Closing an energy window from both sides: 6 electrons in 5 orbitals of morpholine with its C5–H14 bond stretched to 1.75 Å

Morpholine (C₄H₉NO, SMILES C1COCCN1, with its heavy atoms numbered from the left), with its C5–H14 bond stretched from 1.09 to 1.75 Å. Bond lengths in Å: C5–N 1.45. We keep 6 electrons in 5 localized RHF/6-31G* orbitals, and freeze the other 42. Filled in the mean field: 1 = σ(C5–N), 2 = σ(C5–H14), 3 = sp(N). Empty: 4 = σ*(C5–H14), 5 = σ*(C5–N).

H = Σ h_pq E_pq + ½ Σ (pq|rs)(E_pq E_rs − δ_qr E_ps), where E_pq = a_p†a_q + b_p†b_q, and a and b annihilate up and down electrons. Our bounds are for this finite model, defined by these rounded integrals, with h_pq = h_qp, (pq|rs) = (qp|rs) = (rs|pq) and all others zero. Repulsion integrals under 10 were replaced by their mean field. All energies are in millihartree.
h11 = −3257, h22 = −2085, h33 = −2672, h44 = −1882, h55 = −2227, h12 = −69, h13 = −142, h14 = −9, h15 = 179, h23 = −24, h24 = −293, h25 = −84, h34 = 28, h35 = 77, h45 = −84
(11|11) = 759, (11|22) = 334, (11|33) = 520, (11|44) = 385, (11|55) = 675, (22|22) = 507, (22|33) = 238, (22|44) = 500, (22|55) = 349, (33|33) = 710, (33|44) = 259, (33|55) = 503, (44|44) = 538, (44|55) = 407, (55|55) = 661
(12|12) = 11, (13|13) = 36, (14|14) = 16, (15|15) = 168, (24|24) = 160, (25|25) = 14, (35|35) = 30, (45|45) = 24
(11|13) = 13, (11|14) = −10, (11|15) = −45, (11|24) = 111, (11|25) = 27, (11|34) = −10, (11|35) = −32, (11|45) = 14, (22|12) = 16, (22|14) = 22, (22|15) = 60, (22|24) = −12, (22|34) = 13, (22|35) = −13, (22|45) = 11, (33|13) = 36, (33|14) = −12, (33|15) = −135, (33|24) = 48, (33|25) = 21, (33|34) = −34, (33|45) = 16, (44|12) = 14, (44|14) = 17, (44|15) = 80, (44|24) = 17, (44|34) = 14, (44|35) = −17, (55|15) = −21, (55|24) = 123, (55|25) = 19, (55|35) = −25
(12|14) = 12, (12|15) = 12, (12|25) = 10, (12|45) = 13, (13|15) = −14, (13|35) = −25, (14|15) = 10, (14|25) = 11, (14|45) = 16, (15|24) = 40, (15|34) = 16, (25|45) = 17

We want a narrow window on the energy E of the lowest singlet. Is the lower bound or the trial state more at fault? The variational 2-RDM (two-electron reduced density matrix) lower bound, or bootstrap, is a semidefinite program. Its unknowns are the one- and two-body moments (expectation values), and it minimizes ⟨H⟩ under conditions that the true state meets. The moments that it finds, the minimizer, need not be those of any state. They can be taken real, and averaged over spin rotations. We start with the sum rules ⟨N⟩ = 6, ⟨E_pq N⟩ = 6⟨E_pq⟩ and ⟨S²⟩ = 0, and with ⟨O†O⟩ ≥ 0 for every O that removes two electrons (the P condition), adds two (Q) or moves one (G). At each step we try further conditions, going on to larger ones, up to a limit, if none gains much. We shortlist them by their results, and from that list keep the cheapest that gains at least three quarters as much as the best. We then try some larger trial states, and take the smallest that would gain more than that condition did. As if full CI were out of reach, we allow at most 42 coefficients.

For orbital 1, say, α1 = a1†a1, β1 = b1†b1, α1′ = 1 − α1, n1 = E11, m1 = 2 − n1, S1 is its spin, and s1 and d1 project on single and double occupation. A configuration lists the number of electrons in each orbital. The upper bound comes from a cheap configuration-interaction (CI) trial state, here CI in the configurations 22200, 20220 and 02202, at −9825.627. Its main configurations, with their weights rounded down, are 22200 95.1%, 20220 4.1%, 02202 0.66%. We start from the minimizer's likeliest configuration, and add others, now and later, in order of their gains in perturbation theory. Numbers are computed in floating point unless they are called proved. Proved bounds are rounded outwards. Unproved energies and gains can be off by 1 in their last digit, as we round them so that they add up. Working uses the printed numbers, an expectation value given without working uses the unrounded moments, and a 0 may be a small number rounded.

Step 1. P, Q and G give −9831.775, which leaves a gap of 6.148. We show a few of the moments, rounded, in units of 10⁻⁴. We mostly pick ones that differ a lot from the trial state's, or that a test below depends on.
moment | meaning | trial state | minimizer
d5 | σ*(C5–N) doubly occupied | 67 | 86
m1n4 | holes in σ(C5–N) times electrons in σ*(C5–H14) | 0 | 86
n4n5 | electrons in σ*(C5–H14) times electrons in σ*(C5–N) | 0 | 86
S2·S5 | spin correlation of σ(C5–H14) and σ*(C5–N) | 0 | 6
E51² | a pair from σ(C5–N) to σ*(C5–N) | −1592 | −1732
E21E54 | electrons from σ(C5–N) to σ(C5–H14) and from σ*(C5–H14) to σ*(C5–N) | 0 | −280
E51E42 | electrons from σ(C5–N) to σ*(C5–N) and from σ(C5–H14) to σ*(C5–H14) | 0 | −637
Against the trial state, the minimizer changes the terms of H that move no electrons by +7.65. Among the others, it saves most on moving two electrons from σ(C5–N) and σ(C5–H14) to σ*(C5–H14) and σ*(C5–N) (−5.78), then a pair from σ(C5–N) to σ*(C5–N) (−2.35), then a pair from σ(C5–H14) to σ*(C5–H14) (−1.75).

Erdahl's T1 condition is ⟨O†O + OO†⟩ ≥ 0 for any sum O of products of three annihilators. The three-body terms cancel. T2 is like T1, but for products of a creator followed by two annihilators. The negative eigenvalues of the whole T1 matrix, over spin orbitals, add up to −191 in those units, with most weight on products of the orbitals 145 (18%), 245 (18%), 124 (14%) and 125 (12%). Those of T2 add up to −1193, led by 2†15 (6%), 1†24 (6%), 4†24 (5%) and 5†15 (5%).

To find the numbered tests, we scan thousands of simple inequalities at the minimizer, and pick a few that it breaks, favouring short ones with a large estimated gain.

(1) The spin of σ(C5–H14) can couple to σ*(C5–N) only while that holds one electron, and S2·S5 is −¾ in a singlet and ¼ in a triplet. So S2·S5 ≤ ¼ s5.
⟨¼ s5 − S2·S5⟩ = ¼(10) − 6 = −3.5, which is impossible. The trial state gives 0.

(2) This tests the amplitude for moving two electrons from σ(C5–N) and σ*(C5–H14) to σ(C5–H14) and σ*(C5–N) with the T1 operators u = a1b4a5, v = a2a4b4 and w = a2a5b5, writing (u,v) for ⟨u†v + vu†⟩.
(u,u) = ⟨α1β4α5 + α1′β4′α5′⟩ = ⟨α1′ − α1′β4 − α1′α5 + β4α5⟩ = 87 − 23 − 87 + 23 = 0
(v,v) = ⟨α2α4β4 + α2′α4′β4′⟩ = ⟨α2′ − α2′α4 − α2′β4 + α4β4⟩ = 450 − 450 − 446 + 448 = 2
(w,w) = ⟨α2α5β5 + α2′α5′β5′⟩ = ⟨α2′ − α2′α5 − α2′β5 + α5β5⟩ = 450 − 18 − 22 + 86 = 496
(u,v) = ⟨−a1†a5†a4a2⟩ = 0
(u,w) = ⟨−a2†b5†b4a1⟩ = 62
(v,w) = ⟨a5†b5†b4a4⟩ = 38
For O = 6u + 3v − w, (O,O) = 36(0) + 9(2) + 496 + 36(0) − 12(62) − 6(38) = −458, which is impossible. The trial state gives 485. Mixing in 458/943 ≈ 49% of the trial state would repair it, so alone it can close at most that much of the gap.

T2′ extends T2 by letting each of its two squares add its own single annihilators, on any of the same orbitals, to O. Braces limit O to some orbitals. Three sets in braces give the orbitals for each of O's three factors. Doublet or quartet limits O to that spin. We can ask that a few orbitals have a positive reduced density matrix, with only the electron numbers and spins that the other orbitals can complete. Its higher moments are new unknowns, shared with any other condition on those orbitals.
A condition's cost is its number of Lagrange multipliers: one for an equation or inequality, and r(r + 1)/2 for each spin block with r rows, which makes 1000 for P, Q and G. Its least eigenvalue is that of its matrix at the current minimizer, in the moments' units, with a row for each distinct product of operators. Its gain is the rise in the bound when we add it and solve again. A density matrix has a row for each allowed state. Higher moments are chosen to make the least eigenvalue as large as possible, even where kept conditions share them.
To search for good orbitals for a type of condition, we estimate the gains of many choices, solve with up to three of the most promising, and list the best. Other candidates may just take the orbitals of a numbered test. In all we solve with 16 conditions, and list 8.
condition | cost | least eigenvalue | gain
(2) alone | 1 | – | 0.292
quartet T2 on {2,3} | 3 | −1.0 | 0.006
density matrix of {2,5} | 15 | −1.9 | 0.017
(1) for every choice of orbitals | 20 | – | 0.014
T1 on {1,2,4} | 37 | −4.0 | 0.059
density matrix of {1,2,4} | 91 | −0.90 | 0.369
T2′ on {1,2}†{5}{1,2} | 115 | −7.7 | 0.093
(2) for every choice of orbitals | 120 | – | 0.450
We keep the density matrix of {1,2,4}, and the gap falls to 5.779.

We can also lower the upper bound. The trial state has 3 coefficients, one for each spin-adapted configuration, and we try some with more.
trial state | coefficients | fall in energy
the same CI with 11211 and 00222 added | 6 | 2.881
CISD (up to two electrons moved from 22200) | 28 | 3.652
multireference CISD (up to two electrons moved from 22200 or 20220) | 39 | 4.669
CI with at most two singly occupied orbitals | 40 | 2.165
We move to the same CI with 11211 and 00222 added, at −9828.508, and the gap falls to 2.898.

Step 2.
moment | meaning | trial state | minimizer
m1n4 | holes in σ(C5–N) times electrons in σ*(C5–H14) | 28 | 90
m2n4 | holes in σ(C5–H14) times electrons in σ*(C5–H14) | 1721 | 1808
m2n5 | holes in σ(C5–H14) times electrons in σ*(C5–N) | 28 | 84
n4n5 | electrons in σ*(C5–H14) times electrons in σ*(C5–N) | 28 | 93
E51E43 | electrons from σ(C5–N) to σ*(C5–N) and from sp(N) to σ*(C5–H14) | 0 | −415

The negative eigenvalues of T1 add up to −191, led by 245 (19%), 145 (19%), 124 (17%) and 125 (16%). Those of T2 add up to −1166, led by 2†24 (5%), 4†24 (5%), 5†45 (5%) and 5†15 (5%).

(3) This tests the amplitude for moving two electrons from σ(C5–N) and σ*(C5–H14) to σ(C5–H14) and σ*(C5–N) with the T1 operators u = a2a4b5, v = a2b4a5 and w = a1a4b4.
(u,u) = ⟨α2α4β5 + α2′α4′β5′⟩ = ⟨α2′ − α2′α4 − α2′β5 + α4β5⟩ = 454 − 453 − 22 + 24 = 3
(v,v) = ⟨α2β4α5 + α2′β4′α5′⟩ = ⟨α2′ − α2′β4 − α2′α5 + β4α5⟩ = 454 − 451 − 20 + 24 = 7
(w,w) = ⟨α1α4β4 + α1′α4′β4′⟩ = ⟨α1′ − α1′α4 − α1′β4 + α4β4⟩ = 86 − 22 − 23 + 454 = 495
(u,v) = ⟨−a4†b5†b4a5⟩ = −1
(u,w) = ⟨a2†b5†b4a1⟩ = −60
(v,w) = ⟨−a2†a5†a4a1⟩ = 75
For O = 4u − 4v + w, (O,O) = 16(3) + 16(7) + 495 − 32(−1) + 8(−60) − 8(75) = −393, which is impossible. The trial state gives 77.

We solve with 14 conditions, and list 6.
condition | cost | least eigenvalue | gain
T1 on {2,4,5} | 37 | −2.2 | 0.007
density matrix of {1,2,5} | 91 | −0.76 | 0.289
(2) for every choice of orbitals | 120 | – | 0.197
(3) for every choice of orbitals | 120 | – | 0.179
T2 on {2,4}†{1,5}{2,4} | 172 | −25 | 0.388
T2′ on {2,4}†{5}{1,4,5} | 181 | −12 | 0.248
We keep T2 on {2,4}†{1,5}{2,4}, and the gap falls to 2.510.

trial state | coefficients | fall in energy
the same CI with 12111 and 22002 added | 9 | 0.885
the same CI with 12111, 22002, 02211 and 21210 added | 11 | 1.116
CISD (up to two electrons moved from 22200) | 28 | 0.771
multireference CISD (up to two electrons moved from 22200 or 20220) | 39 | 1.788
We move to the same CI with 12111 and 22002 added, at −9829.393, and the gap falls to 1.625.

Step 3. The unit is now 10⁻⁵.
moment | meaning | trial state | minimizer
m3 | holes in sp(N) | 78 | 213
n4 | electrons in σ*(C5–H14) | 8681 | 9159
m1n5 | holes in σ(C5–N) times electrons in σ*(C5–N) | 2963 | 3159
E21² | a pair from σ(C5–N) to σ(C5–H14) | 0 | 507
E42² | a pair from σ(C5–H14) to σ*(C5–H14) | −40330 | −40934
Against the trial state, the minimizer changes the terms of H that move no electrons by +3.35. Among the others, it saves most on moving a pair from σ(C5–H14) to σ*(C5–H14) (−0.97), then two electrons from σ(C5–N) and σ(C5–H14) to σ*(C5–H14) and σ*(C5–N) (−0.51), then an electron from σ(C5–N) to σ*(C5–N) (−0.48).

The negative eigenvalues of T1 add up to −898, led by 145 (16%), 124 (15%), 245 (12%) and 155 (10%). Those of T2 add up to −5602, led by 5†24 (6%), 2†15 (6%), 1†15 (5%) and 4†15 (5%).

(4) This tests the amplitude for moving a pair from σ(C5–N) to sp(N) with the T1 operators u = a1b1a5, v = a3b3a5 and w = a2b2a5.
(u,u) = ⟨α1β1α5 + α1′β1′α5′⟩ = ⟨α5 + α1′β1′ − α1′α5 − β1′α5⟩ = 879 + 734 − 823 − 757 = 33
(v,v) = ⟨α3β3α5 + α3′β3′α5′⟩ = ⟨α5 + α3′β3′ − α3′α5 − β3′α5⟩ = 879 + 47 − 71 − 67 = 788
(w,w) = ⟨α2β2α5 + α2′β2′α5′⟩ = ⟨α5 + α2′β2′ − α2′α5 − β2′α5⟩ = 879 + 4416 − 96 − 120 = 5079
(u,v) = ⟨a3†b3†b1a1⟩ = 162
(u,w) = ⟨a2†b2†b1a1⟩ = 254
(v,w) = ⟨a3†b3†b2a2⟩ = −111
For O = 19u − 4v − w, (O,O) = 361(33) + 16(788) + 5079 − 152(162) − 38(254) + 8(−111) = −5564, which is impossible. The trial state gives 6656.

We solve with 13 conditions, and list 6.
condition | cost | least eigenvalue | gain
(4) with any coefficients | 6 | −14 | 0.014
density matrix of {1,2,5} | 91 | −3.4 | 0.122
T1 on {1,2,4,5} | 220 | −66 | 0.156
T2′ on {1,2,3}†{4,5}{4,5} | 259 | −30 | 0.182
quartet T2 on {1,2,4,5} | 300 | −63 | 0.337
T2 on {1,2,3}†{1,2}{4,5} | 378 | −53 | 0.157
We keep quartet T2 on {1,2,4,5}, and the gap falls to 1.288.

trial state | coefficients | fall in energy
CI with a fixed number of electrons in each group of orbitals (2 in {1,5}, 2 in {2,4}, 2 in {3}) | 10 | −0.714
the same CI with 12102 and 21210 added | 11 | 0.253
the same CI with 12102, 21210, 02211, 11220, 21120, 02220, 10221 and 22110 added | 17 | 0.702
multireference CISD (up to two electrons moved from 22200 or 20220) | 39 | 0.903
We move to the same CI with 12102, 21210, 02211, 11220, 21120, 02220, 10221 and 22110 added, at −9830.095, and the gap falls to 0.586.

Step 4. The unit is now 10⁻⁴.
moment | meaning | trial state | minimizer
m3 | holes in sp(N) | 12 | 17
n5 | electrons in σ*(C5–N) | 167 | 176
m3n4 | holes in sp(N) times electrons in σ*(C5–H14) | 6 | 20
E42² | a pair from σ(C5–H14) to σ*(C5–H14) | −4063 | −4084
E51E42 | electrons from σ(C5–N) to σ*(C5–N) and from σ(C5–H14) to σ*(C5–H14) | −584 | −626

The negative eigenvalues of T1 add up to −31, led by 155 (15%), 124 (14%), 344 (12%) and 145 (11%). Those of T2 add up to −233, led by 5†24 (5%), 1†34 (5%), 3†15 (5%) and 4†24 (5%).

We solve with 10 conditions, and list 5.
condition | cost | least eigenvalue | gain
T2′ on {1,2,3}†{4,5}{4,5} | 259 | −1.4 | 0.051
quartet T2 on {1,2,3,5} | 300 | −0.99 | 0.020
density matrix of {1,2,3,5} | 475 | −0.24 | 0.141
T2 on {1,2,5}†{2,4}{1,2,3,4} | 786 | −1.8 | 0.080
all of T1 | 875 | −3.6 | 0.220
We keep all of T1, and the gap falls to 0.366.

trial state | coefficients | fall in energy
the same CI with 20202 and 20211 added | 19 | 0.084
the same CI with 20202, 20211, 20022 and 01221 added | 21 | 0.130
the same CI with 20202, 20211, 20022, 01221, 21111, 02112, 12201 and 11202 added | 26 | 0.187
multireference CISD (up to two electrons moved from 22200 or 20220) | 39 | 0.201
The condition gained more, so the trial state stays.

Step 5.
moment | meaning | trial state | minimizer
m3 | holes in sp(N) | 12 | 15
n4 | electrons in σ*(C5–H14) | 891 | 899
n5 | electrons in σ*(C5–N) | 167 | 173
E51 | an electron from σ(C5–N) to σ*(C5–N) | −21 | 19
E42² | a pair from σ(C5–H14) to σ*(C5–H14) | −4063 | −4076
Against the trial state, the minimizer changes the terms of H that move no electrons by +0.92. Among the others, it saves most on moving a pair from σ(C5–H14) to σ*(C5–H14) (−0.21), then an electron from σ(C5–N) to σ*(C5–N) (−0.16), then a pair from sp(N) to σ*(C5–N) (−0.14).

The whole T1 matrix has hardly any negative part. The negative eigenvalues of T2 add up to −48, led by 4†24 (9%), 2†24 (7%), 1†35 (5%) and 3†15 (5%).

We solve with 12 conditions, and list 7.
condition | cost | least eigenvalue | gain
density matrix of {1,3,4} | 91 | −0.03 | 0.004
T2 on {1,2,3,4,5}†{4}{1,3} | 265 | −0.07 | 0.000
density matrices of {1,2,3}, {1,2,5}, {1,3,4} and {1,3,5} | 364 | −0.03 | 0.006
density matrix of {1,2,3,5} | 475 | −0.09 | 0.030
T2′ on {1,2,3}†{4,5}{2,3,4,5} | 1201 | −1.4 | 0.047
T2 on {1,2,3,4,5}†{2,4,5}{2,3,4,5} | 3315 | −1.3 | 0.010
T2′ on {1,2,3,4,5}†{1,2,3}{1,2,3,4,5} | 7705 | −3.2 | 0.119
We keep T2′ on {1,2,3,4,5}†{1,2,3}{1,2,3,4,5}, and the gap falls to 0.247.

trial state | coefficients | fall in energy
the same CI with 20202 and 20211 added | 19 | 0.084
the same CI with 20202, 20211, 20022 and 01221 added | 21 | 0.130
the same CI with 20202, 20211, 20022, 01221, 21111, 02112, 12201 and 11202 added | 26 | 0.187
multireference CISD (up to two electrons moved from 22200 or 20220) | 39 | 0.201
We move to the same CI with 20202, 20211, 20022 and 01221 added, at −9830.225, and the gap falls to 0.117.

We stop here, as the gap is under 0.3.

These five additions cost 9143. Leaving out each addition in turn would lose 0.000, 0.000, 0.000, 0.003 and 0.119. So quartet T2 on {1,2,4,5}, for one, could now be dropped. For comparison, with the last trial state, P, Q and G would leave 0.258 with all of T1 at a cost of 875, or 0.101 with all of T2′ at a cost of 10455.

For the conditions that we kept, the Lagrange multipliers write H as a constant plus terms with nonnegative expectation values (a sum-of-squares certificate, too long to print). Rounding them and the trial state, checking in exact arithmetic and rounding the result outwards proves −9830.342 ≤ E ≤ −9830.224.
Evaluating the certificate in the trial state shows where the remaining gap is, rounded so as to add up: 0.007 in Q, 0.001 in G, 0.007 in all of T1 and 0.102 in T2′ on {1,2,3,4,5}†{1,2,3}{1,2,3,4,5}. The other conditions have under 0.001 each. Full CI, which is affordable here, gives −9830.320, so 0.095 of the gap is the trial state's own error.